Which excitation classes a density-matrix bound needs: 4-pyrone (C₅H₄O₂) with C1–O1 at 1.8 Å, (10e, 9o)

The model geometry is planar C2v, with these bond lengths in Å: C1–O1 1.22; C1–C2, C1–C5 1.46; C2–C3, C4–C5 1.34; C3–O2, C4–O2 1.34; C2–H1, C5–H4 1.08; C3–H2, C4–H3 1.08. Angles: C5–C1–C2 112°, C3–C2–C1 121°, H1–C2–C1 118°, H2–C3–C2 124°. From there C1–O1 is set to 1.8 Å, the pieces moving rigidly. H is the Coulomb Hamiltonian of 10 electrons in the 9 natural orbitals of a ¹A₁ CASSCF/6-31G solution, with 20 inner orbitals (12 a₁, 8 b₂) kept full. This finite model is defined by its integrals in double precision, and its lower bounds say nothing about the continuum.

Orbitals (C2v labels; main atomic weights):
1 (b₁): π(C3–O2, C4–O2); O2 2p 84%, C3/C4 2p 16%
2 (b₁): π(C–C); C2/C5 2p 55%, C1 2p 23%
3 (a₂): π(C2–C3, C4–C5); C3/C4 2p 53%, C2/C5 2p 47%
4 (a₁): σ(C1–O1); O1 2p 56%, C1 2p 32%
5 (b₁): π(C1–O1); O1 2p 66%, C1 2p 19%
6 (b₁): π*(C1–O1); C1 2p 41%, O1 2p 32%
7 (a₁): σ*(C1–O1); O1 2p 43%, C1 2p 34%
8 (a₂): π*(C2–C3, C4–C5); C2/C5 2p 53%, C3/C4 2p 47%
9 (b₁): π*(C–C, C–O); C2/C5 2p 42%, C3/C4 2p 35%

The determinant Φ with occupations |222220000⟩ lies at −340.9998 hartree. E is H's lowest singlet eigenvalue, in millihartree (mEh) from there, and −E will be called the correlation energy. If operators are sorted by whether each index is filled or empty in Φ, which classes tighten the lower bound?

Energy bounds are rounded outwards (lower ones down, upper ones up). The gaps and percentages that follow come from the printed numbers.

⟨H⟩ is linear in the one- and two-electron density matrices (the moments), so its minimum under conditions that every state obeys is a lower bound, here certified in interval arithmetic. The minimizing moments are called the optimum. With annihilators a, occupations n = a†a and their total N, ⟨B†B⟩ ≥ 0 for any linear combination B of monomials aa (D), a†a† (Q) or a†a (G). For aaa (T1) or a†aa (T2), the three-electron terms cancel in ⟨B†B + BB†⟩ ≥ 0. The moments are spin-invariant, and obey the sum rules ⟨X(N − 10)⟩ = ⟨XS_z⟩ = 0 for X = 1 or a†a.

Full CI (1,436 ¹A₁ functions) gives a state Ψ with the leading weights |222220000⟩ 0.746, |222202000⟩ 0.084, |222111100⟩ 0.034, |222020200⟩ 0.027, |211220011⟩ 0.016, |220220020⟩ 0.011 and occupations 1.994, 1.936, 1.914, 1.870, 1.722, 0.283, 0.131, 0.089, 0.061. Ψ proves E ≤ −221.14 and is numerically exact, so a lower bound's gap to that is its own slack. DQG gives E ≥ −248.0 in 0.6 s, a gap of 26.86 mEh, or 12% of the correlation energy.

Write o for an annihilator on the filled orbitals 1, 2, 3, 4 and 5, and v for one on the empty 6, 7, 8 and 9. The column Φ has ⟨B†B⟩, or ⟨B†B + BB†⟩, in Φ for a monomial B on distinct spin orbitals. Moments are uncertified. Barring one class of monomials from the B of DQG gives:
class | monomials | Φ | E ≥ without it | factor on the gap
oo (D) | C(10,2) = 45 | 1 | −251.2 | ×1.12
ov (D) | 10×8 = 80 | 0 | −250.4 | ×1.09
vv (D) | C(8,2) = 28 | 0 | −251.5 | ×1.13
o†o† (Q) | C(10,2) = 45 | 0 | −265.4 | ×1.65
o†v† (Q) | 10×8 = 80 | 0 | −262.9 | ×1.55
v†v† (Q) | C(8,2) = 28 | 1 | −259.9 | ×1.44
o†o (G) | 10×10 = 100 | 0 | −1101 | ×32.8
o†v (G) | 10×8 = 80 | 0 | −810 | ×21.9
v†o (G) | 8×10 = 80 | 1 | −780 | ×20.8
v†v (G) | 8×8 = 64 | 0 | −1103 | ×32.8

Without vv, the optimum violates D, for example on orbitals 4 [σ(C1–O1)], 7 [σ*(C1–O1)] and 8 [π*(C2–C3, C4–C5)]. Take B₁ = a₄↓a₄↑, B₂ = a₇↓a₇↑ and B₃ = a₈↓a₈↑.
rounded mean of | Ψ | optimum
B₁†B₁ = n₄↑n₄↓ | 0.912 | 0.909
B₂†B₂ = n₇↑n₇↓ | 0.042 | 0.049
B₃†B₃ = n₈↑n₈↓ | 0.024 | 0.020
B₁†B₂ = a†₄↑a†₄↓a₇↓a₇↑ | −0.188 | −0.209
B₁†B₃ = a†₄↑a†₄↓a₈↓a₈↑ | 0.000 | 0.011
B₂†B₃ = a†₇↑a†₇↓a₈↓a₈↑ | 0.000 | −0.037
For B = B₁ + 3B₂ + 2B₃, the last column gives ⟨B†B⟩ = 0.909 + 9×0.049 + 4×0.020 − 6×0.209 + 4×0.011 − 12×0.037 = −0.224, against 0.258 in Ψ.

Without o†o†, the optimum violates Q, for example on orbitals 1 [π(C3–O2, C4–O2)], 5 [π(C1–O1)] and 6 [π*(C1–O1)]. Take B₁ = a†₆↑a†₆↓, B₂ = a†₅↑a†₅↓ and B₃ = a†₁↑a†₁↓.
rounded mean of | Ψ | optimum
B₁†B₁ = (1−n₆↑)(1−n₆↓) = 1 − n₆↑ − n₆↓ + n₆↑n₆↓ | 0.823 | 0.741
B₂†B₂ = (1−n₅↑)(1−n₅↓) = 1 − n₅↑ − n₅↓ + n₅↑n₅↓ | 0.106 | 0.089
B₃†B₃ = (1−n₁↑)(1−n₁↓) = 1 − n₁↑ − n₁↓ + n₁↑n₁↓ | 0.001 | −0.001
B₁†B₂ = a₆↓a₆↑a†₅↑a†₅↓ = a†₅↑a†₅↓a₆↓a₆↑ | −0.280 | −0.261
B₁†B₃ = a₆↓a₆↑a†₁↑a†₁↓ = a†₁↑a†₁↓a₆↓a₆↑ | −0.015 | −0.044
B₂†B₃ = a₅↓a₅↑a†₁↑a†₁↓ = a†₁↑a†₁↓a₅↓a₅↑ | 0.004 | −0.021
The last column's −0.001 for B₃ is already impossible, and the cross terms make it worse. For B = B₁ + 2B₂ + 2B₃, ⟨B†B⟩ = 0.741 + 4×0.089 − 4×0.001 − 4×0.261 − 4×0.044 − 8×0.021 = −0.295, against 0.103 in Ψ.

Without v†v, the optimum violates G, for example on orbitals 5 [π(C1–O1)], 6 [π*(C1–O1)] and 8 [π*(C2–C3, C4–C5)]. Take B₁ = a†₆↑a₈↓ and B₂ = a†₅↑a₈↓.
rounded mean of | Ψ | optimum
B₁†B₁ = (1−n₆↑)n₈↓ = n₈↓ − n₆↑n₈↓ | 0.033 | 0.115
B₂†B₂ = (1−n₅↑)n₈↓ = n₈↓ − n₅↑n₈↓ | 0.010 | 0.029
B₁†B₂ = −n₈↓a†₅↑a₆↑ | 0.000 | −0.265
In the last column the cross term's size exceeds the Cauchy–Schwarz limit √(0.115×0.029) = 0.058. For B = B₁ + B₂, ⟨B†B⟩ = 0.115 + 0.029 − 2×0.265 = −0.386, against 0.043 in Ψ.

Now add one three-index class to DQG. An eigenvalue is the least value of a condition's mean square over B with coefficients of norm 1, here at the DQG optimum (– if above −10⁻⁵).
class | monomials | Φ | eigenvalue | E ≥ | gap closed
ooo (T1) | C(10,3) = 120 | 1 | – | −248.0 | 0%
oov (T1) | C(10,2)×8 = 360 | 0 | −0.020 | −243.8 | 16%
ovv (T1) | 10×C(8,2) = 280 | 0 | −0.018 | −244.4 | 13%
vvv (T1) | C(8,3) = 56 | 1 | – | −248.0 | 0%
o†oo (T2) | 10×C(10,2) = 450 | 0 | −0.0053 | −247.8 | 0.7%
o†ov (T2) | 10×10×8 = 800 | 0 | −0.019 | −243.3 | 17%
o†vv (T2) | 10×C(8,2) = 280 | 1 | – | −248.0 | 0%
v†oo (T2) | 8×C(10,2) = 360 | 1 | – | −248.0 | 0%
v†ov (T2) | 8×10×8 = 640 | 0 | −0.021 | −244.2 | 14%
v†vv (T2) | 8×C(8,2) = 224 | 0 | −0.0022 | −248.0 | 0%

Within o†ov, the DQG optimum violates T2, for example on orbitals 4 [σ(C1–O1)], 5 [π(C1–O1)] and 7 [σ*(C1–O1)]. Take B₁ = a†₅↓a₇↑a₅↑ and B₂ = a†₄↓a₇↑a₄↑ (braces are anticommutators).
rounded mean of | Ψ | DQG
{B₁†, B₁} = n₅↑(1−n₅↓)n₇↑ + (1−n₅↑)n₅↓(1−n₇↑) = n₅↓ − n₅↑n₅↓ + n₅↑n₇↑ − n₅↓n₇↑ | 0.039 | 0.044
{B₂†, B₂} = n₄↑(1−n₄↓)n₇↑ + (1−n₄↑)n₄↓(1−n₇↑) | 0.011 | 0.006
{B₁†, B₂} = [n₇↑ + (1−n₇↑)]a†₄↓a†₅↑a₅↓a₄↑ = a†₄↓a†₅↑a₅↓a₄↑ | −0.016 | −0.022
In the last column the cross term's size exceeds the Cauchy–Schwarz limit √(0.044×0.006) = 0.016. For B = B₁ + 2B₂, ⟨B†B + BB†⟩ = 0.044 + 4×0.006 − 4×0.022 = −0.020, against 0.019 in Ψ. Alone, this 2×2 block gives E ≥ −247.8, closing 0.7% of the gap.

Two classes in the same B also bring their cross terms. The best six of the 21 pairs within T1 or T2:
pair | their separate shares | E ≥ | gap closed
oov with ovv | 16% and 13% | −236.51 | 43%
o†ov with v†ov | 17% and 14% | −238.44 | 36%
o†oo with v†ov | 0.7% and 14% | −240.40 | 28%
o†ov with v†vv | 17% and 0% | −240.64 | 27%
o†ov with v†oo | 17% and 0% | −241.8 | 23%
o†oo with o†ov | 0.7% and 17% | −241.8 | 23%

Across oov and ovv, the DQG optimum violates T1, for example on orbitals 5 [π(C1–O1)] and 6 [π*(C1–O1)]. Take B₁ = a₆↑a₅↓a₅↑ and B₂ = a₆↓a₆↑a₅↑.
rounded mean of | Ψ | DQG
{B₁†, B₁} = n₅↑n₅↓n₆↑ + (1−n₅↑)(1−n₅↓)(1−n₆↑) = 1 − n₅↑ − n₅↓ − n₆↑ + n₅↑n₅↓ + n₅↑n₆↑ + n₅↓n₆↑ | 0.0109 | 0.0130
{B₂†, B₂} = n₅↑n₆↑n₆↓ + (1−n₅↑)(1−n₆↑)(1−n₆↓) | 0.0091 | 0.0011
{B₁†, B₂} = −[n₅↑n₆↑ − (1−n₅↑)(1−n₆↑)]a†₅↓a₆↓ = (1 − n₅↑ − n₆↑)a†₅↓a₆↓ | 0.0024 | 0.0068
In the last column the cross term's size exceeds the Cauchy–Schwarz limit √(0.0130×0.0011) = 0.0038. For B = B₁ − 2B₂, ⟨B†B + BB†⟩ = 0.0130 + 4×0.0011 − 4×0.0068 = −0.0098, against 0.0377 in Ψ. Alone, this 2×2 block gains next to nothing.

Across o†ov and v†ov, the DQG optimum violates T2, for example on orbitals 3 [π(C2–C3, C4–C5)], 4 [σ(C1–O1)], 7 [σ*(C1–O1)] and 8 [π*(C2–C3, C4–C5)]. Take B₁ = a†₇↓a₇↑a₃↓, B₂ = a†₈↑a₇↑a₄↑ and B₃ = a†₃↑a₇↑a₄↑.
rounded mean of | Ψ | DQG
{B₁†, B₁} = n₃↓n₇↑(1−n₇↓) + (1−n₃↓)(1−n₇↑)n₇↓ = n₇↓ + n₃↓n₇↑ − n₃↓n₇↓ − n₇↑n₇↓ | 0.02318 | 0.02174
{B₂†, B₂} = n₄↑n₇↑(1−n₈↑) + (1−n₄↑)(1−n₇↑)n₈↑ | 0.00664 | 0.00285
{B₃†, B₃} = (1−n₃↑)n₄↑n₇↑ + n₃↑(1−n₄↑)(1−n₇↑) | 0.00619 | 0.00026
{B₁†, B₂} = −[n₇↑ + (1−n₇↑)]a†₃↓a†₈↑a₇↓a₄↑ = −a†₃↓a†₈↑a₇↓a₄↑ | 0.00001 | 0.00376
{B₁†, B₃} = [n₇↑ + (1−n₇↑)]a†₃↑a†₃↓a₇↓a₄↑ = a†₃↑a†₃↓a₇↓a₄↑ | 0.00005 | 0.00210
{B₂†, B₃} = −[n₄↑n₇↑ − (1−n₄↑)(1−n₇↑)]a†₃↑a₈↑ = (1 − n₄↑ − n₇↑)a†₃↑a₈↑ | −0.00014 | −0.00091
For B = B₁ − 2B₂ − 4B₃, the last column gives ⟨B†B + BB†⟩ = 0.02174 + 4×0.00285 + 16×0.00026 − 4×0.00376 − 8×0.00210 − 16×0.00091 = −0.00910, against 0.14610 in Ψ. Alone, this 3×3 block gains next to nothing.

From the best pair, classes are added according to the eigenvalue that they expose at the last optimum.
added | eigenvalue | spin-adapted operators | E ≥ | gap over −E | DQG gap closed | seconds
oov, ovv | −0.023 | 250 | −236.51 | 7.0% | 43% | 1.3
ooo | −0.0087 | 300 | −233.66 | 5.7% | 53% | 1.3
vvv | −0.0040 | 324 | −232.49 | 5.1% | 58% | 1.3
o†ov, v†oo | −0.0033 | 764 | −232.26 | 5.0% | 59% | 2.3
o†oo | −0.0025 | 939 | −231.92 | 4.9% | 60% | 3.6
v†vv | −0.0036 | 1027 | −229.22 | 3.7% | 70% | 4.1
v†ov | −0.0015 | 1267 | −226.83 | 2.6% | 79% | 6.8
o†vv | −0.0014 | 1377 | −224.54 | 1.5% | 87% | 7.5

With 18% of the operators, oov and ovv bring 49% of what all of T1 and T2 bring.